Raising a lower bound with T1 and T2 operators, a few at a time: one C=C bond and one lone pair of vinyl chloride with its C1–C2 bond stretched to 2.20 Å

Vinyl chloride (C₂H₃Cl, SMILES C=CCl, with its heavy atoms numbered from the left), with its C1–C2 bond stretched from 1.32 to 2.20 Å. We keep 6 electrons in 5 atom-centred combinations of RHF/6-31G* orbitals, and freeze the other 26. They are 1 = sp(C1→C2), 2 = sp(C2→C1), 3 = p(Cl), 4 = p(C1), 5 = p(C2).

Let a_p and b_p remove an up and a down electron from orbital p, and E_pq = a_p†a_q + b_p†b_q. Then H = Σ h_pq E_pq + ½ Σ (pq|rs) (E_pq E_rs − δ_qr E_ps) is defined by these rounded integrals, with h_pq = h_qp and (pq|rs) = (qp|rs) = (rs|pq). Any others are set to zero. That can drop small repulsion integrals. With that and the rounding, this H is only a model of the active space. Energies are in millihartree.
h11 = −1891, h22 = −2252, h33 = −1819, h44 = −1654, h55 = −1987, h12 = −178, h34 = −6, h35 = −79, h45 = −4
(11|11) = 647, (11|22) = 351, (11|33) = 170, (11|44) = 520, (11|55) = 275, (22|22) = 704, (22|33) = 252, (22|44) = 280, (22|55) = 555, (33|33) = 537, (33|44) = 150, (33|55) = 272, (44|44) = 545, (44|55) = 230, (55|55) = 592
(12|12) = 8, (14|14) = 38, (15|15) = 2, (24|24) = 2, (25|25) = 75, (35|35) = 3, (45|45) = 3
(11|12) = −10, (11|34) = 4, (11|35) = −2, (11|45) = −10, (22|34) = 3, (22|35) = −7, (22|45) = −12, (33|45) = −3, (44|12) = −13, (44|34) = 4, (44|35) = −2, (44|45) = −11, (55|12) = −3, (55|34) = 3, (55|35) = −2, (55|45) = −17
(12|45) = 3, (14|15) = 2, (14|25) = 9, (15|25) = 5, (23|25) = −4

E₀ is the lowest energy of this finite-basis H for N↑ = 3 up and N↓ = 3 down electrons. Write u_p = a_p†a_p and d_p = b_p†b_p for the occupations. ⟨H⟩ is linear in the moments, the expectation values of normal-ordered products, which make up the reduced density matrices (RDMs). As H is real, we can take the state to be real, so that a product and its adjoint have the same moment. We also average every state over exchanging up and down, so that ⟨d1⟩ = ⟨u1⟩ and so on. Minimizing ⟨H⟩ over all values of the moments that meet a chosen set of necessary conditions is a semidefinite program, and gives a lower bound (the variational 2-RDM method, or bootstrap).

The N-representability conditions that we impose are:
- Sum rules: ⟨(N↑ − 3)X⟩ = ⟨(N↓ − 3)X⟩ = 0, where X is 1, a_p†a_q or b_p†b_q.
- The square O†O has ⟨O†O⟩ ≥ 0 for every real combination O of the operators in a chosen basis, so that their moment matrix ⟨A†B⟩ is positive semidefinite. It has a block for each way of changing N↑ and N↓, up to exchanging them: a†a (with b†b and 1), a†b, aa, ba, a†a†, a†b†, a and a†. Complete blocks give the P (pair), Q (hole pair) and G (particle–hole) conditions.

For a cubic operator O, the three-body terms cancel in the anticommutator {O†, O} = O†O + OO†, which we take as its square. So ⟨{O†, O}⟩ ≥ 0 is one more condition on the same moments (Erdahl). Cubic operators in the basis get blocks of their own, with entries ⟨{A†, B}⟩. The blocks are a†aa (with b†ba) and b†aa, which if complete give the T2 condition, and aaa and baa, which give T1.

This H is small enough to diagonalize, so we do that first. To make a trial state, we take the main kets of the exact lowest state, and optimize and round their amplitudes. This trial state, which we don't normalize, gives an upper bound. In its kets, pq creates the singlet pair a_p†b_q† + a_q†b_p†, and pp creates a_p†b_p†.
ψ = 200|12 33 45⟩ + 150|22 33 45⟩ + 98|22 33 44⟩ + 97|11 33 45⟩ + 57|12 33 44⟩ + 53|12 33 55⟩ + 51|11 33 55⟩ − 50|12 34 55⟩ + 43|14 25 33⟩ − 34|22 34 55⟩ + 30|22 35 44⟩ − 29|11 34 55⟩ + 26|22 33 55⟩ + 21|12 35 44⟩ + 19|11 33 44⟩ − 13|11 22 33⟩ − 11|33 44 55⟩ + 8|11 35 44⟩ − 8|14 23 55⟩ + 5|22 44 55⟩ + 4|12 44 55⟩
Its energy is U ≈ −7386.106, and its correlation energy, counted from the determinant of its most occupied natural orbitals, is 139. The orbitals hold 0.85, 1.15, 1.93, 1.05 and 1.02 electrons. By the gap we mean U minus the lower bound, and by a gain or loss a rise or fall of the lower bound. We also use E₀ to judge our progress and decide when to stop.

We start with every linear and quadratic operator in the basis. The bound is then −7392.54.

At each step we look for single operators or small groups that would rule out the current minimizer, and shortlist them, mainly by cheap estimates that use ψ. We try each candidate by solving again, and keep the one that raises the bound most per operator. Those that we show or work through are picked afterwards: the winner, and a sample that favours large gains and violations. Choices are made before rounding, and ties or very near ties are broken arbitrarily. Gains, losses and computed bounds follow from the rounded gaps, so a very small gain or loss shows as zero. Moments, matrix entries, weights and other diagnostics are each rounded from unrounded values, so they can disagree in the last digits, or show as zero when small. Numbers are computed in floating point unless they are called proved. Proved bounds are rounded outwards, and the windows between them come from the printed numbers, as do percentages. By the minimizer we mean the optimal moments, taken near their analytic centre if they aren't unique.

The dual solution is a certificate: it writes ⟨H⟩ as the bound plus nonnegative terms, such as weighted squares. A term's slack is its value in ψ, so the slacks add up to the gap and show where the bound, or ψ, falls short. In a tight certificate, an operator's square can therefore have a large weight only if the operator nearly annihilates ψ. A certificate's split into squares isn't unique, so squares that we quote in different places can come from different splits.

Step 1. The gap is 6.43. We try 26 candidates, and show 7.
Slack in each block or other part of the certificate, leaving out any that rounds to zero: a†a 3.7, a†b 0.5, ba 0.7, a†a† 0.6, a†b† 0.9.
Terms with most slack, taking at most one from each block: the square of u1 + d1 − 0.82 u2 − 0.82 d2 + … with weight 87 has 1.6; the square of a1†a2† + 0.53 a4†a5† + 0.32 a3†a5† + 0.09 a3†a4† with weight 93 has 0.6; the square of a2†b5† + a5†b2† + 0.65 a1†b5† + 0.65 a5†b1† + … with weight 18 has 0.40.
The off-diagonal moments that lower the minimizer's energy most, relative to ψ, are ⟨a2†b2†b5a5⟩ = −0.013 (−0.007 in ψ; coefficient 150 in ⟨H⟩, counting every term with this moment), ⟨a1†b1†b4a4⟩ = −0.015 (−0.008 in ψ; coefficient 76 in ⟨H⟩), ⟨a1†a5†a4a2⟩ = 0.182 (0.162 in ψ; coefficient −24 in ⟨H⟩) and ⟨d2a4†a5⟩ = 0.177 (0.168 in ψ; coefficient −48 in ⟨H⟩).
Gains from some candidates: b1†a4a1, b1†a4a2 and b2†a4a2 → 0.16; b1†a4a2, b2†a4a1 and b4†a2a1 → 0.48; b1a2a1 and b4a4a2 → 0.36; b1a2a1, b4a4a2 and b5a5a2 → 0.50; b2a2a1 and b5a5a1 → 0.11; b4a2a1 and b2a4a1 → 0.04; b4a4a1, b5a4a1 and b4a4a2 → 0.26.
A larger group can help where its members can't. So when progress is slow, we may also add many of a block's operators at once, and repeatedly drop those that the certificate needs least. Of the groups along the way that are small enough for one step (never over 14) and keep over 15% of the gain that the pruning starts with, we take the one that gains most per operator. Blocks that are hardly violated or lack fewer than four operators are left out. A dash means that the operators added gain too little to be worth pruning, or that pruning left no such group. In block a†aa the pruning starts from only 64 of the missing operators.
block | lowest eigenvalue if complete | missing operators | gain from all | group left by pruning | its gain | per operator
a†aa | −0.024 | 175 | 5.91 | u2a4, u2a5, u4a5, b1†b4a1, b1†b5a1, b1†b5a2, b1†b2a5, b2†b5a1, b2†b4a2, b2†b5a2, d2a5, b5†b2a1, b5†b1a2 | 0.65 | 0.050
b†aa | −0.015 | 50 | 4.81 | b1†a4a1, b1†a5a1, b1†a5a2, b2†a5a1, b2†a4a2, b3†a4a2, b4†a2a1, b4†a4a1, b4†a5a2, b5†a2a1, b5†a4a1, b5†a4a2, b5†a4a3, b5†a5a4 | 2.79 | 0.20
baa | −0.015 | 50 | 4.85 | b1a2a1, b2a2a1, b5a2a1, b2a4a1, b4a4a1, b2a5a1, b3a5a1, b5a5a1, b5a3a2, b1a4a2, b5a5a2, b2a4a3, b2a5a4 | 1.94 | 0.15
We keep b1†a4a1, b1†a5a1, b1†a5a2, b2†a5a1, b2†a4a2, b3†a4a2, b4†a2a1, b4†a4a1, b4†a5a2, b5†a2a1, b5†a4a1, b5†a4a2, b5†a4a3 and b5†a5a4.

If a square averages to −v at the minimizer, forcing it up to zero should raise the bound by about kv²/2, where k is its stiffness. A new operator often gains more than that, since it allows other squares too. One extra solve gives the stiffness of every square: 1/k = gᵀ(∇²Φ)⁻¹g, where g is the gradient of that average with respect to the independent moments, and Φ = −μ Σ log det is the interior-point solver's barrier, summed over the blocks and scalar inequalities, at the central path's point with μ = gap/200.

Step 2. The gap is 3.64. We try 31 candidates, and show 9.
Slack by part: a†a 1.36, a†b 0.24, ba 0.45, a†a† 0.05, a†b† 0.74, b†aa 0.80.
Terms with most slack: the square of u1 + d1 + 0.71 u4 + 0.71 d4 + … with weight 109 has 0.9; the square of a2†b5† + a5†b2† + 0.74 a1†b4† + 0.74 a4†b1† + … with weight 26 has 0.43; the square of b5†a4a2 − 0.65 b5†a4a1 − 0.46 b3†a4a2 + 0.4 b4†a4a1 + … with weight 91 has 0.39.
Off the diagonal, the energy is lowered most by ⟨a3†a5⟩ = 0.134 (0.128 in ψ; coefficient −316 in ⟨H⟩), ⟨a1†b1†b4a4⟩ = −0.016 (−0.008 in ψ; coefficient 76 in ⟨H⟩), ⟨a2†b2†b5a5⟩ = −0.011 (−0.007 in ψ; coefficient 150 in ⟨H⟩) and ⟨d4a4†a5⟩ = 0.177 (0.168 in ψ; coefficient −44 in ⟨H⟩).
The minimizer has ⟨a1†b1†b4a4⟩ = −0.016 (−0.008 in ψ; coefficient 76 in ⟨H⟩) and ⟨a2†b2†b4a4⟩ = 0.002 (−0.002 in ψ; coefficient 4 in ⟨H⟩). For A = b4†a2a1, B = b1†a4a2, C = b2†a4a1 and D = b2†a4a2,
⟨{A†, A}⟩ = ⟨u4⟩ + ⟨u1u2⟩ − ⟨u1d4⟩ − ⟨u2d4⟩ = 0.0028
⟨{A†, B}⟩ = ⟨a1†b1†b4a4⟩ = −0.0158, ⟨{B†, B}⟩ = ⟨u1⟩ − ⟨u1d2⟩ − ⟨u1d4⟩ + ⟨u2u4⟩ = 0.209
⟨{A†, C}⟩ = −⟨a2†b2†b4a4⟩ = −0.0020, ⟨{B†, C}⟩ = −⟨a1†b1†b2a2⟩ = −0.137, ⟨{C†, C}⟩ = ⟨u2⟩ + ⟨u1u4⟩ − ⟨u1d2⟩ − ⟨u2d4⟩ = 0.140
⟨{A†, D}⟩ = ⟨a1†b2†b4a4⟩ = 0.000, ⟨{B†, D}⟩ = ⟨a1†a2⟩ − ⟨d2a1†a2⟩ − ⟨d4a1†a2⟩ = −0.057, ⟨{C†, D}⟩ = ⟨u4a1†a2⟩ − ⟨d2a1†a2⟩ = −0.037, ⟨{D†, D}⟩ = ⟨u2⟩ + ⟨u2u4⟩ − ⟨u2d2⟩ − ⟨u2d4⟩ = 0.26
So O = A + 0.4B + 0.4C + 0.1D has ⟨{O†, O}⟩ = −0.0044, against 0.0015 in ψ.
Adding b1†a4a2 and b2†a4a1 would give the enlarged matrix the lowest eigenvalue −0.0058, whose eigenvector's square has stiffness 17000, which suggests a gain of 0.29. They gain 0.37, and separately they gain 0.10 and 0.05.
Other candidates:
add | lowest eigenvector of the enlarged matrix | eigenvalue −v | eigenvector's square in ψ | k | kv²/2 | gain
b2†a5a4 | 0.7 b5†a4a2 − 0.5 b5†a4a1 − 0.3 b3†a4a2 + 0.2 b2†a5a4 + … | −0.00054 | 0.0028 | 230000 | 0.03 | 0.06
b3†a4a1 | 0.8 b5†a4a2 − 0.5 b5†a4a1 + 0.3 b4†a4a1 + 0.2 b3†a4a1 + … | −0.0015 | 0.0015 | 140000 | 0.16 | 0.20
b3†a4a1, b4†a3a1 | 0.8 b5†a4a2 − 0.4 b5†a4a1 + 0.3 b4†a5a2 + 0.3 b4†a4a1 + … | −0.0025 | 0.0011 | 150000 | 0.47 | 0.39
b4†a3a1 | 0.7 b5†a4a2 − 0.4 b5†a4a1 + 0.4 b4†a5a2 − 0.09 b4†a3a1 + … | −0.0012 | 0.0018 | 260000 | 0.19 | 0.18
b4†a3a2 | 0.7 b5†a4a2 − 0.4 b5†a4a1 + 0.4 b4†a5a2 − 0.1 b4†a3a2 + … | −0.0014 | 0.0017 | 180000 | 0.18 | 0.20
b4†a5a3 | 0.5 b4†a2a1 − 0.5 b5†a2a1 + 0.4 b1†a5a2 − 0.2 b4†a5a3 + … | −0.00056 | 0.0010 | 110000 | 0.02 | 0.05
b5†a3a2 | 0.7 b5†a4a2 − 0.4 b5†a4a1 + 0.3 b4†a5a2 + 0.06 b5†a3a2 + … | −0.00093 | 0.0020 | 180000 | 0.08 | 0.12
b1a2a1, b4a4a2 | b1a2a1 − 0.2 b4a4a2 | −0.00045 | 0.00092 | 89000 | 0.01 | 0.01
We keep b3†a4a1, which takes two electrons from sp(C1→C2) and p(C1) and puts one into p(Cl).

Step 3. The gap is 3.44. We try 31 candidates.
As a check, we then solve for each operator not yet in block b†aa, with these gains: b1†a2a1 → 0.00; b1†a3a1 → 0.12; b1†a3a2 → 0.12; b1†a4a2 → 0.09; b1†a4a3 → 0.00; b1†a5a3 → 0.00; b1†a5a4 → 0.01; b2†a2a1 → 0.00; b2†a3a1 → 0.13; b2†a4a1 → 0.05; b2†a3a2 → 0.13; b2†a5a2 → 0.01; b2†a4a3 → 0.00; b2†a5a3 → 0.00; b2†a5a4 → 0.04; b3†a2a1 → 0.08; b3†a3a1 → 0.07; b3†a5a1 → 0.00; b3†a3a2 → 0.19; b3†a5a2 → 0.00; b3†a4a3 → 0.06; b3†a5a3 → 0.05; b3†a5a4 → 0.05; b4†a3a1 → 0.19; b4†a5a1 → 0.04; b4†a3a2 → 0.25; b4†a4a2 → 0.01; b4†a4a3 → 0.03; b4†a5a3 → 0.07; b4†a5a4 → 0.06; b5†a3a1 → 0.09; b5†a5a1 → 0.00; b5†a3a2 → 0.16; b5†a5a2 → 0.00; b5†a5a3 → 0.05.
The best of these is also the best of our candidates. We keep b4†a3a2, which takes two electrons from sp(C2→C1) and p(Cl) and puts one into p(C1). The new certificate has b4†a3a2 in the square of b5†a4a2 − 0.57 b5†a4a1 + 0.42 b4†a5a2 − 0.11 b4†a3a2 + …, with weight 110, and its cross terms with b4†a3a2 supply −10 of the coefficient −12 of ⟨u2a3†a5⟩ in ⟨H⟩.

Step 4. The gap is 3.19. We try 31 candidates, and show 9.
(a) The minimizer has ⟨u2d2⟩ = 0.256 (0.249 in ψ) and ⟨a1†b4†b2a5⟩ = −0.004 (−0.008 in ψ; coefficient 0 in ⟨H⟩). For A = b2†a2a1, B = b4†a5a2, C = b4†a4a1 and D = b4†a3a2,
⟨{A†, A}⟩ = ⟨u2⟩ + ⟨u1u2⟩ − ⟨u1d2⟩ − ⟨u2d2⟩ = 0.01120
⟨{A†, B}⟩ = ⟨a1†b4†b2a5⟩ = −0.00428, ⟨{B†, B}⟩ = ⟨u4⟩ + ⟨u2u5⟩ − ⟨u2d4⟩ − ⟨u4d5⟩ = 0.0437
⟨{A†, C}⟩ = −⟨a2†b4†b2a4⟩ = −0.0642, ⟨{B†, C}⟩ = ⟨a1†a4†a5a2⟩ = 0.0883, ⟨{C†, C}⟩ = ⟨u4⟩ + ⟨u1u4⟩ − ⟨u1d4⟩ − ⟨u4d4⟩ = 0.485
⟨{A†, D}⟩ = ⟨a1†b4†b2a3⟩ = 0.0017, ⟨{B†, D}⟩ = ⟨u2a3†a5⟩ − ⟨d4a3†a5⟩ = 0.0445, ⟨{C†, D}⟩ = ⟨a1†a4†a3a2⟩ = −0.031, ⟨{D†, D}⟩ = ⟨u4⟩ + ⟨u2u3⟩ − ⟨u2d4⟩ − ⟨u3d4⟩ = 0.218
So O = A − 0.5B + 0.22C + 0.1D has ⟨{O†, O}⟩ = −0.0011, against 0.0013 in ψ.
Adding b2†a2a1 would give eigenvalue −0.0025 and stiffness 58000, so we expect 0.18. It gains 0.20.
(b) The minimizer has ⟨u2⟩ = 0.579 (0.575 in ψ). For A = b4a2a1 and B = b1a4a2,
⟨{A†, A}⟩ = 1 − ⟨u1⟩ − ⟨u2⟩ − ⟨u4⟩ + ⟨u1u2⟩ + ⟨u1d4⟩ + ⟨u2d4⟩ = 0.01120
⟨{A†, B}⟩ = −⟨a1†b4†b1a4⟩ = 0.0551, ⟨{B†, B}⟩ = 1 − ⟨u1⟩ − ⟨u2⟩ − ⟨u4⟩ + ⟨u1d2⟩ + ⟨u1d4⟩ + ⟨u2u4⟩ = 0.258
So O = A − 0.2B has ⟨{O†, O}⟩ = −0.00052, against 0.0023 in ψ.
Adding b4a2a1 and b1a4a2 would give eigenvalue −0.00052 and stiffness 32000, so we expect less than 0.01. They gain 0.00.
Gains from other candidates: b1†a4a2 and b2†a4a1 → 0.33; b2†a3a1 → 0.11; b2†a4a1 → 0.04; b3†a5a2 → 0.02; b3†a4a3 → 0.08; b3†a5a3 → 0.05; b5†a5a2 → 0.02.
We keep b2†a2a1, which takes two electrons from sp(C1→C2) and sp(C2→C1) and puts one into sp(C2→C1).

Step 5. The gap is 2.989. We try 31 candidates, and show 13.
The minimizer has ⟨a1†b1†b4a4⟩ = −0.015 (−0.008 in ψ; coefficient 76 in ⟨H⟩) and ⟨a2†b2†b4a4⟩ = 0.002 (−0.002 in ψ; coefficient 4 in ⟨H⟩). For A = b4†a2a1, B = b1†a4a2, C = b2†a4a1 and D = b1†a4a1,
⟨{A†, A}⟩ = ⟨u4⟩ + ⟨u1u2⟩ − ⟨u1d4⟩ − ⟨u2d4⟩ = 0.0023
⟨{A†, B}⟩ = ⟨a1†b1†b4a4⟩ = −0.0146, ⟨{B†, B}⟩ = ⟨u1⟩ − ⟨u1d2⟩ − ⟨u1d4⟩ + ⟨u2u4⟩ = 0.204
⟨{A†, C}⟩ = −⟨a2†b2†b4a4⟩ = −0.0021, ⟨{B†, C}⟩ = −⟨a1†b1†b2a2⟩ = −0.138, ⟨{C†, C}⟩ = ⟨u2⟩ + ⟨u1u4⟩ − ⟨u1d2⟩ − ⟨u2d4⟩ = 0.141
⟨{A†, D}⟩ = −⟨a1†b2†b4a4⟩ = 0.000, ⟨{B†, D}⟩ = −⟨d1a1†a2⟩ + ⟨u4a1†a2⟩ = 0.063, ⟨{C†, D}⟩ = ⟨a1†a2⟩ − ⟨d1a1†a2⟩ − ⟨d4a1†a2⟩ = 0.046, ⟨{D†, D}⟩ = ⟨u1⟩ + ⟨u1u4⟩ − ⟨u1d1⟩ − ⟨u1d4⟩ = 0.38
So O = A + 0.4B + 0.4C − 0.1D has ⟨{O†, O}⟩ = −0.0049, against 0.0012 in ψ.
Adding b1†a4a2 and b2†a4a1 would give eigenvalue −0.0056 and stiffness 20000, so we expect 0.31. They gain 0.381, and separately they gain 0.086 and 0.050.
Gains from other candidates: b1†a2a1 → 0.031; b1†a2a1 and b5†a5a2 → 0.204; b1†a3a1 → 0.107; b1†a3a2 → 0.091; b2†a3a1 → 0.110; b2†a3a2 → 0.109; b2†a5a4 → 0.128; b3†a5a3 → 0.013; b3†a5a4 → 0.026; b4†a5a4 → 0.129; b5†a5a1 → 0.012; b5†a3a2 → 0.028.
We keep b1†a4a2 and b2†a4a1. To see why b2†a4a1 and b1†a4a2 go together, note that b2†a4a1|11 33 45⟩ = −b1†a4a2|22 33 45⟩. These kets have amplitudes 97 and 150 in ψ, so they cancel in b2†a4a1 + 0.65 b1†a4a2. Its square averages to 0.043 in ψ, against 0.15 for b2†a4a1 alone. The new certificate has b1†a4a2 in the square of b5†a2a1 + 0.98 b4†a2a1 + 0.36 b1†a4a2 + 0.32 b2†a4a1 − 0.23 b1†a5a2 + …, with weight 80, and its cross terms with b1†a4a2 supply −14 of the coefficient −48 of ⟨u2a4†a5⟩ in ⟨H⟩.

Step 6. The gap is 2.608. We try 30 candidates, and show 10.
Slack by part: a†a 1.01, a†b 0.10, ba 0.51, a†a† 0.05, a†b† 0.56, b†aa 0.38.
Terms with most slack: the square of u1 + d1 − 0.79 u2 − 0.79 d2 + … with weight 101 has 0.7; the square of a2†b5† + a5†b2† + 0.79 a1†b4† + 0.79 a4†b1† + … with weight 22 has 0.35.
The minimizer has ⟨u2d5⟩ = 0.2546 (0.2533 in ψ) and ⟨a3†a5⟩ = 0.1301 (0.1283 in ψ; coefficient −316 in ⟨H⟩). For A = b5†a2a1, B = b3†a2a1, C = b1†a4a1 and D = b1†a5a2,
⟨{A†, A}⟩ = ⟨u5⟩ + ⟨u1u2⟩ − ⟨u1d5⟩ − ⟨u2d5⟩ = 0.00134
⟨{A†, B}⟩ = ⟨a3†a5⟩ − ⟨d1a3†a5⟩ − ⟨d2a3†a5⟩ = 0.00127, ⟨{B†, B}⟩ = ⟨u3⟩ + ⟨u1u2⟩ − ⟨u1d3⟩ − ⟨u2d3⟩ = 0.0043
⟨{A†, C}⟩ = −⟨a1†b2†b4a5⟩ = −0.0196, ⟨{B†, C}⟩ = −⟨a1†b2†b4a3⟩ = 0.0042, ⟨{C†, C}⟩ = ⟨u1⟩ + ⟨u1u4⟩ − ⟨u1d1⟩ − ⟨u1d4⟩ = 0.380
⟨{A†, D}⟩ = ⟨a1†b1†b5a5⟩ = −0.0015, ⟨{B†, D}⟩ = ⟨a1†b1†b5a3⟩ = −0.001, ⟨{C†, D}⟩ = ⟨a1†a4†a5a2⟩ = 0.090, ⟨{D†, D}⟩ = ⟨u1⟩ − ⟨u1d2⟩ − ⟨u1d5⟩ + ⟨u2u5⟩ = 0.15
So O = A − 0.3B + 0.06C − 0.03D has ⟨{O†, O}⟩ = −0.00029, against 0.00017 in ψ.
Adding b3†a2a1 would give eigenvalue −0.00078 and stiffness 72000, so we expect 0.022. It gains 0.043.
Other candidates:
add | eigenvector | −v | in ψ | k | kv²/2 | gain
b1†a2a1, b4†a4a2 | 0.7 b1†a2a1 + 0.5 b5†a4a2 + 0.2 b4†a4a2 + 0.2 b5†a4a1 + … | −0.0052 | 0.00084 | 9200 | 0.12 | 0.292
b1†a3a1 | 0.6 b5†a5a4 + 0.5 b2†a4a2 − 0.4 b4†a2a1 − 0.05 b1†a3a1 + … | −0.00042 | 0.00047 | 300000 | 0.026 | 0.042
b1†a3a1, b4†a4a3, b4†a5a4 | 0.8 b4†a5a4 − 0.3 b1†a5a1 + 0.3 b2†a5a1 + 0.3 b1†a5a2 + … | −0.0062 | 0.00042 | 10000 | 0.19 | 0.354
b1†a3a2 | 0.5 b5†a5a4 − 0.4 b4†a2a1 + 0.4 b2†a4a2 − 0.06 b1†a3a2 + … | −0.00060 | 0.00044 | 230000 | 0.041 | 0.062
b2†a3a1 | 0.6 b5†a5a4 + 0.5 b2†a4a2 − 0.3 b4†a2a1 + 0.08 b2†a3a1 + … | −0.00038 | 0.00049 | 300000 | 0.022 | 0.040
b2†a5a2 | 0.5 b1†a5a1 + 0.5 b2†a5a2 − 0.4 b5†a5a4 + 0.4 b2†a5a1 + … | −0.0031 | 0.00053 | 41000 | 0.20 | 0.218
b3†a5a4 | 0.7 b5†a5a4 − 0.4 b5†a2a1 + 0.3 b4†a2a1 − 0.2 b3†a5a4 + … | −0.00028 | 0.00028 | 170000 | 0.007 | 0.013
b4†a5a4 | 0.6 b4†a5a4 + 0.4 b1†a5a2 + 0.4 b2†a5a1 − 0.3 b1†a5a1 + … | −0.0037 | 0.0025 | 8900 | 0.061 | 0.104
b4a2a1, b1a4a2 | b4a2a1 − 0.2 b1a4a2 | −0.0012 | 0.0019 | 35000 | 0.025 | 0.036
We keep b2†a5a2, which takes two electrons from sp(C2→C1) and p(C2) and puts one into sp(C2→C1). Note that b1†a5a1|12 33 45⟩ = −b2†a5a2|12 33 45⟩ and b1†a5a1|14 25 33⟩ = b2†a5a2|12 33 45⟩. In ψ, |12 33 45⟩ and |14 25 33⟩ have amplitudes 200 and 43, so they cancel in b1†a5a1 + 0.79 b2†a5a2. Its square averages to 0.0029 in ψ, against 0.25 for b1†a5a1 alone. The new certificate has b2†a5a2 in the square of b5†a2a1 − 0.62 b2†a5a2 − 0.58 b1†a5a1 − 0.46 b4†a2a1 + …, with weight 78.

Step 7. The gap is 2.390. We try 30 candidates, and show 8.
add | eigenvector | −v | in ψ | k | kv²/2 | gain
b1†a2a1, b4†a4a2 | 0.8 b1†a2a1 + 0.4 b5†a4a1 + 0.3 b5†a4a2 + 0.3 b4†a4a2 + … | −0.0022 | 0.00041 | 19000 | 0.046 | 0.151
b1†a3a1 | 0.7 b5†a5a4 + 0.4 b1†a5a1 + 0.3 b2†a4a2 − 0.06 b1†a3a1 + … | −0.00049 | 0.00040 | 150000 | 0.018 | 0.031
b1†a3a1, b4†a4a3, b4†a5a4 | 0.7 b4†a5a4 − 0.5 b1†a5a1 − 0.2 b2†a5a2 + 0.2 b4†a4a3 + … | −0.0033 | 0.00023 | 18000 | 0.10 | 0.282
b2†a3a2, b4†a4a3, b4†a5a4 | 0.8 b4†a5a4 − 0.5 b1†a5a1 + 0.2 b4†a4a3 − 0.2 b2†a5a2 + … | −0.0030 | 0.00047 | 20000 | 0.090 | 0.256
b3†a2a1 | 0.8 b5†a2a1 − 0.4 b3†a2a1 − 0.3 b5†a5a4 − 0.2 b1†a5a2 + … | −0.00092 | 0.00052 | 75000 | 0.032 | 0.062
b4†a5a1 | 0.7 b2†a2a1 + 0.5 b5†a4a2 + 0.4 b4†a4a1 + 0.08 b4†a5a1 + … | −0.00015 | 0.00021 | 130000 | 0.001 | 0.006
b5†a5a2 | 0.8 b2†a2a1 + 0.4 b5†a4a2 + 0.3 b4†a4a1 − 0.03 b5†a5a2 + … | −0.00018 | 0.00020 | 240000 | 0.004 | 0.011
b4a2a1, b1a5a1, b1a4a2 | 0.9 b4a2a1 − 0.3 b1a4a2 + 0.1 b1a5a1 | −0.0018 | 0.00069 | 37000 | 0.060 | 0.086
We keep b1†a3a1, b4†a4a3 and b4†a5a4. Note that b4†a5a4|12 34 55⟩ = b4†a4a3|12 33 45⟩. These kets have amplitudes −50 and 200 in ψ, so they cancel in b4†a5a4 + 0.25 b4†a4a3. Its square averages to 0.017 in ψ, against 0.042 for b4†a5a4 alone. The new certificate has b4†a4a3 in the square of b4†a5a4 − 0.57 b1†a5a1 − 0.47 b5†a2a1 + 0.27 b4†a4a3 + …, with weight 77.

Step 8. The gap is 2.108. We try 30 candidates, and show 7.
add | eigenvector | −v | in ψ | k | kv²/2 | gain
b1†a4a3, b1†a5a4 | 0.7 b5†a4a2 + 0.4 b1†a5a4 − 0.4 b5†a4a1 + 0.3 b4†a4a1 + … | −0.00060 | 0.00040 | 120000 | 0.022 | 0.029
b2†a3a1 | 0.4 b1†a5a1 − 0.4 b2†a3a1 + 0.4 b2†a5a2 − 0.3 b5†a2a1 + … | −0.00070 | 0.00031 | 78000 | 0.019 | 0.070
b2†a3a2, b5†a5a3 | 0.6 b4†a5a4 + 0.4 b1†a3a1 − 0.4 b5†a5a3 + 0.3 b2†a3a2 + … | −0.00084 | 0.00011 | 34000 | 0.012 | 0.060
b4†a5a1 | 0.7 b2†a2a1 + 0.6 b5†a4a2 + 0.4 b4†a4a1 + 0.1 b4†a5a1 + … | −0.00030 | 0.00018 | 110000 | 0.005 | 0.010
b4†a4a2 | 0.7 b5†a4a2 + 0.5 b2†a2a1 + 0.4 b4†a4a1 + 0.05 b4†a4a2 + … | −0.00028 | 0.00021 | 120000 | 0.005 | 0.009
b5†a5a2 | 0.6 b2†a2a1 + 0.6 b5†a4a2 + 0.4 b4†a4a1 − 0.04 b5†a5a2 + … | −0.00024 | 0.00018 | 160000 | 0.005 | 0.007
b5†a5a3 | 0.8 b4†a5a4 + 0.4 b2†a5a2 + 0.3 b1†a4a2 − 0.2 b5†a5a3 + … | −0.00054 | 0.00010 | 140000 | 0.020 | 0.048
We keep b2†a3a1, which takes two electrons from sp(C1→C2) and p(Cl) and puts one into sp(C2→C1). The new certificate has b2†a3a1 in the square of b5†a2a1 − 0.98 b1†a5a1 − 0.87 b2†a5a2 + 0.41 b2†a3a1 + 0.26 b1†a3a1 + …, with weight 74, and its cross terms with b2†a3a1 supply −16 of the coefficient −40 of ⟨d1a1†a2⟩ in ⟨H⟩.

Step 9. The gap is 2.038. We try 37 candidates, and show 9.
add | eigenvector | −v | in ψ | k | kv²/2 | gain
b1†a3a2 | 0.7 b4†a5a4 + 0.4 b5†a5a4 + 0.3 b2†a5a2 + 0.2 b1†a3a2 + … | −0.00051 | 0.00028 | 75000 | 0.010 | 0.030
b3†a2a1 | 0.8 b5†a2a1 − 0.4 b5†a5a4 − 0.3 b2†a4a2 − 0.3 b3†a2a1 + … | −0.00049 | 0.00029 | 130000 | 0.016 | 0.033
b3†a3a2 | 0.7 b5†a4a2 + 0.4 b4†a5a2 − 0.4 b2†a2a1 − 0.1 b3†a3a2 + … | −0.00014 | 0.00043 | 1100000 | 0.011 | 0.025
b3†a4a3 | 0.7 b5†a5a4 − 0.5 b3†a4a3 − 0.3 b2†a5a1 − 0.2 b5†a2a1 + … | −0.00018 | 0.00018 | 280000 | 0.005 | 0.016
b3†a5a4 | 0.6 b5†a5a4 + 0.5 b2†a4a2 − 0.4 b5†a2a1 − 0.3 b3†a5a4 + … | −0.00053 | 0.00012 | 180000 | 0.025 | 0.047
b4†a5a1 | 0.8 b2†a2a1 + 0.4 b5†a4a2 + 0.3 b4†a4a1 + 0.1 b4†a5a1 + … | −0.00029 | 0.00017 | 110000 | 0.005 | 0.009
b5†a3a1 | 0.6 b2†a2a1 − 0.5 b5†a4a2 − 0.5 b4†a5a2 − 0.019 b5†a3a1 + … | −0.000043 | 0.00040 | 2900000 | 0.003 | 0.009
b5†a5a2 | 0.8 b2†a2a1 + 0.4 b5†a4a2 + 0.3 b4†a4a1 − 0.04 b5†a5a2 + … | −0.00024 | 0.00012 | 190000 | 0.005 | 0.010
b5†a5a3 | 0.8 b4†a5a4 + 0.3 b2†a5a2 + 0.3 b1†a4a2 − 0.2 b5†a5a3 + … | −0.00061 | 0.000089 | 120000 | 0.022 | 0.036
We keep b3†a5a4, which takes two electrons from p(C1) and p(C2) and puts one into p(Cl). The new certificate has b3†a5a4 in the square of b5†a5a4 + 0.75 b2†a4a2 − 0.3 b2†a5a1 + 0.3 b4†a5a4 − 0.22 b3†a5a4 + …, with weight 89, and its cross terms with b3†a5a4 supply −12 of the coefficient −24 of ⟨a3†a4⟩ in ⟨H⟩.

Step 10. The gap is 1.991. We try 39 candidates, and show 9.
add | eigenvector | −v | in ψ | k | kv²/2 | gain
b1†a2a1 | 0.7 b5†a4a2 + 0.5 b2†a2a1 + 0.4 b4†a4a1 − 0.1 b1†a2a1 + … | −0.00017 | 0.00019 | 170000 | 0.002 | 0.005
b1†a2a1, b3†a3a2, b4†a4a2 | 0.5 b1†a2a1 + 0.5 b2†a2a1 + 0.5 b5†a4a1 − 0.3 b4†a5a2 + … | −0.00071 | 0.00029 | 64000 | 0.016 | 0.058
b1†a3a2 | 0.7 b4†a5a4 + 0.3 b2†a5a2 + 0.3 b5†a5a4 + 0.2 b1†a3a2 + … | −0.00053 | 0.00027 | 69000 | 0.010 | 0.026
b2†a3a2 | 0.7 b4†a5a4 + 0.4 b2†a5a2 + 0.3 b1†a5a1 − 0.2 b2†a3a2 + … | −0.00050 | 0.000075 | 96000 | 0.012 | 0.032
b3†a2a1 | 0.9 b5†a2a1 + 0.3 b4†a2a1 − 0.3 b3†a2a1 − 0.2 b5†a5a4 + … | −0.00044 | 0.00024 | 170000 | 0.016 | 0.035
b4†a5a3 | 0.8 b4†a5a4 − 0.3 b2†a4a2 − 0.3 b1†a4a1 + 0.2 b4†a5a3 + … | −0.00020 | 0.00036 | 120000 | 0.002 | 0.008
b5†a5a2 | 0.8 b2†a2a1 + 0.3 b5†a4a2 + 0.3 b4†a4a1 − 0.03 b5†a5a2 + … | −0.00020 | 0.00013 | 190000 | 0.004 | 0.007
b5†a5a3 | 0.8 b4†a5a4 + 0.3 b2†a5a2 + 0.2 b1†a4a2 − 0.2 b5†a5a3 + … | −0.00061 | 0.000083 | 120000 | 0.022 | 0.035
b2a2a1, b4a4a1, b4a5a2 | b2a2a1 − 0.2 b4a4a1 + 0.08 b4a5a2 | −0.000058 | 0.00017 | 150000 | <0.001 | 0.000
We keep b3†a2a1, which takes two electrons from sp(C1→C2) and sp(C2→C1) and puts one into p(Cl).

Step 11. The gap is 1.956. We try 38 candidates, and show 7.
add | eigenvector | −v | in ψ | k | kv²/2 | gain
b1†a2a1, b4†a5a1 | 0.8 b2†a2a1 + 0.3 b5†a4a1 + 0.3 b1†a2a1 − 0.3 b4†a5a2 + … | −0.00036 | 0.00053 | 60000 | 0.004 | 0.028
b2†a3a2 | 0.7 b4†a5a4 + 0.4 b2†a5a2 + 0.3 b1†a4a2 − 0.2 b2†a3a2 + … | −0.00043 | 0.000088 | 110000 | 0.010 | 0.027
b3†a3a2 | 0.7 b5†a4a2 + 0.4 b4†a5a2 − 0.3 b5†a4a1 − 0.1 b3†a3a2 + … | −0.00015 | 0.00044 | 1000000 | 0.011 | 0.027
b3†a4a3 | 0.6 b3†a4a3 + 0.5 b2†a4a2 + 0.3 b5†a4a3 + 0.3 b1†a4a1 + … | −0.00017 | 0.00012 | 280000 | 0.004 | 0.017
b3†a5a3 | 0.6 b4†a5a4 + 0.5 b3†a5a3 + 0.4 b2†a5a2 + 0.2 b1†a5a1 + … | −0.00031 | 0.000070 | 140000 | 0.007 | 0.017
b4†a5a3 | 0.7 b4†a5a4 − 0.3 b1†a4a1 − 0.3 b2†a4a2 + 0.1 b4†a5a3 + … | −0.00015 | 0.00027 | 140000 | 0.002 | 0.007
b5†a5a3 | 0.7 b4†a5a4 + 0.3 b2†a5a2 + 0.3 b1†a4a2 − 0.2 b5†a5a3 + … | −0.00049 | 0.00012 | 150000 | 0.018 | 0.029
We keep b5†a5a3, which takes two electrons from p(Cl) and p(C2) and puts one into p(C2).

Step 12. The gap is 1.927. We try 30 candidates, and show 9.
Terms with most slack: the square of u1 + d1 − 0.85 u2 − 0.85 d2 + … with weight 100 has 0.65; the square of b5a5 + 0.97 b4a4 − 0.34 b5a4 − 0.34 b4a5 + … with weight 73 has 0.34; the square of a2†b5† + a5†b2† + 0.66 a1†b4† + 0.66 a4†b1† + … with weight 20 has 0.27.
add | eigenvector | −v | in ψ | k | kv²/2 | gain
b1†a2a1 | 0.7 b5†a4a2 + 0.4 b2†a2a1 − 0.4 b5†a4a1 − 0.1 b1†a2a1 + … | −0.00025 | 0.00024 | 150000 | 0.005 | 0.006
b1†a2a1, b3†a5a1, b4†a4a2 | 0.6 b5†a4a1 + 0.5 b1†a2a1 − 0.5 b5†a4a2 + 0.2 b4†a4a2 + … | −0.00056 | 0.00028 | 32000 | 0.005 | 0.017
b1†a3a2 | 0.6 b5†a5a4 + 0.4 b2†a4a2 − 0.4 b2†a5a1 + 0.2 b1†a3a2 + … | −0.00027 | 0.00019 | 180000 | 0.007 | 0.018
b2†a3a2 | 0.4 b5†a5a4 − 0.4 b2†a3a2 + 0.4 b4†a4a3 + 0.4 b5†a5a3 + … | −0.00033 | 0.000062 | 28000 | 0.002 | 0.010
b3†a3a1 | 0.7 b2†a2a1 − 0.5 b4†a5a2 − 0.3 b5†a4a2 + 0.06 b3†a3a1 + … | −0.000046 | 0.00041 | 1200000 | 0.001 | 0.008
b3†a3a2 | 0.7 b5†a4a2 + 0.5 b4†a5a2 − 0.4 b2†a2a1 − 0.1 b3†a3a2 + … | −0.00016 | 0.00045 | 1000000 | 0.013 | 0.030
b3†a5a2 | 0.8 b5†a4a2 − 0.4 b5†a4a1 + 0.3 b4†a5a2 + 0.021 b3†a5a2 + … | −0.000052 | 0.00050 | 1200000 | 0.002 | 0.009
b3†a5a3 | 0.4 b3†a5a3 + 0.4 b1†a5a1 − 0.3 b5†a2a1 − 0.3 b4†a2a1 + … | −0.000044 | 0.00011 | 390000 | <0.001 | 0.004
b4†a5a3 | 0.4 b5†a5a4 − 0.4 b2†a5a2 − 0.4 b4†a2a1 + 0.09 b4†a5a3 + … | −0.000043 | 0.000088 | 940000 | 0.001 | 0.005
We keep b3†a3a2, which takes two electrons from sp(C2→C1) and p(Cl) and puts one into p(Cl).

At steps 7, 8 and 10 we also tried adding many operators at once and pruning them, but got no better small group. With 28 operators added, the bound is −7388.003 and the gap is 1.897. We stop here, after trying two more steps and undoing them, because they gain little per operator. The first one's best candidate, b1†a3a2, would gain only 0.020. Adding many operators at once and pruning them gives no better small group.

To judge what completing one block would gain, we can add up kv²/2 over the negative eigenvectors that it would have at the last minimizer:
block | lowest eigenvalue | Σ kv²/2 | gain
a†aa | −0.0045 | 0.78 | 1.377
b†aa | −0.0012 | 0.050 | 0.276
aaa | 0 | 0 | 0.000
baa | −0.0012 | 0.075 | 0.327
Completing every cubic block would leave a gap of 0.517.

To see which of the first 11 choices still matter, we take each out of the final basis in turn:
operators | gain when added | loss if removed now
b1†a4a1, b1†a5a1, b1†a5a2, b2†a5a1, b2†a4a2, b3†a4a2, b4†a2a1, b4†a4a1, b4†a5a2, b5†a2a1, b5†a4a1, b5†a4a2, b5†a4a3, b5†a5a4 | 2.79 | 4.47
b3†a4a1 | 0.20 | 0.187
b4†a3a2 | 0.25 | 0.358
b2†a2a1 | 0.20 | 0.287
b1†a4a2, b2†a4a1 | 0.381 | 0.453
b2†a5a2 | 0.218 | 0.148
b1†a3a1, b4†a4a3, b4†a5a4 | 0.282 | 0.307
b2†a3a1 | 0.070 | 0.048
b3†a5a4 | 0.047 | 0.052
b3†a2a1 | 0.035 | 0.034
b5†a5a3 | 0.029 | 0.032

Call an orbital full if it holds over 1.5 electrons in ψ, empty if under 0.5, and otherwise half-full. This is what the bound loses when a whole class of operators is taken out of the basis, leaving aside the constant and any linear operators:
takes electrons from | puts them into | operators | loss
full, half-full | half-full | 6 | 0.903
half-full, half-full | half-full | 17 | 4.53
half-full, half-full | full | 4 | 1.31
full, half-full | full | 1 | 0.030

A cheaper search takes the candidate with the highest score per operator at each step, without trying the others. Let −v be the lowest eigenvalue that the candidate's block would have at the minimizer, and s the average in ψ of that eigenvector's square. From the same start, each score picks up to 14 operators, and stops sooner if it finds no candidate that fits. These are its picks, and the gap after each:
By the violation v: b4a4a1, b5a4a1 and b4a4a2 → 6.17; b1a2a1 → 5.69; b2a2a1 → 5.43; b5a5a1 → 4.91; b5a5a2 → 4.61; u2a4, b1†b4a1, b2†b4a2 and d2a4 → 4.06; b4a5a2 → 3.92; b3a4a2 → 3.81; b1†b5a2 → 3.73.
By the relative violation v/(v + s): b2†a5a2 and b4†a2a1 → 6.30; b1†a5a1 → 6.02; b5†a2a1 → 5.88; b1†a4a1 → 5.82; b2†a4a1 → 5.67; b1†a4a2 → 5.00; b2†a4a2 → 4.82; b2†a5a1 → 4.71; b1†a5a2 → 4.47; b1†a3a1 → 4.33; b3†a2a1 → 4.25; b4†a4a3 and b4†a5a4 → 3.75.
By their product v²/(v + s): b3†a4a2, b4†a4a1, b5†a4a1 and b5†a4a2 → 6.06; b1†a4a2, b2†a4a1, b2†a4a2 and b4†a2a1 → 5.28; b1†a4a1 → 5.06; b5†a2a1 → 4.73; b2†a2a1 → 4.66; b4†a5a2 → 4.19; b4†a3a2 → 3.71; b5†a5a1 → 3.49.
By the estimate kv²/2, capped at gap × v/(v + s): b1†a4a2, b2†a4a1, b2†a4a2 and b4†a2a1 → 5.76; b2†a5a2 → 5.58; b1†a5a1 → 5.16; b5†a2a1 → 4.88; b4a4a1, b5a4a1, b3a4a2 and b4a4a2 → 4.40; b5a5a2 → 4.19; b1a2a1 and b5a3a2 → 3.91.
The search above, which also added many operators at once and pruned them, left 3.64 after 14 operators.

The sum-of-squares certificate for the conditions that we chose, rounded to rational numbers and verified in exact arithmetic, proves E₀ ≥ −7388.004. These are some of its main squares:
weight | operator | slack
154 | b4†a2a1 + 0.33 b2†a4a2 + 0.25 b5†a2a1 + 0.19 b1†a4a1 + … | 0.02
115 | b5†a5a4 + 0.38 b2†a4a2 − 0.37 b2†a5a1 + 0.32 b5†a2a1 + … | 0.03
105 | b5†a4a2 + 0.7 b4†a5a2 − 0.7 b2†a2a1 − 0.49 b5†a4a1 + … | 0.10
95 | b5†a2a1 − 0.5 b1†a5a1 − 0.37 b2†a5a2 + 0.34 b4†a5a4 + … | 0.02
60 | b1†a5a1 + 0.73 b2†a5a2 − 0.45 b2†a4a2 − 0.3 b1†a4a1 + … | 0.01
55 | b4†a5a4 + 0.63 b2†a4a2 + 0.56 b1†a4a2 + 0.39 b1†a4a1 + … | 0.01
Note that b2†a4a2|12 33 45⟩ = −b1†a4a1|12 33 45⟩ and b2†a4a2|14 25 33⟩ = b1†a4a1|12 33 45⟩. In ψ, |12 33 45⟩ and |14 25 33⟩ have amplitudes 200 and 43, so they cancel in b2†a4a2 + 0.79 b1†a4a1. Its square averages to 0.0013 in ψ, against 0.25 for b2†a4a2 alone.

With the trial state, we have proved −7388.004 ≤ E₀ ≤ −7386.106, a window of 1.898, or 1.4% of ψ's correlation energy. Our earlier diagonalization gave E₀ ≈ −7386.241, so the lower bound is off by 1.763 and the upper by 0.135.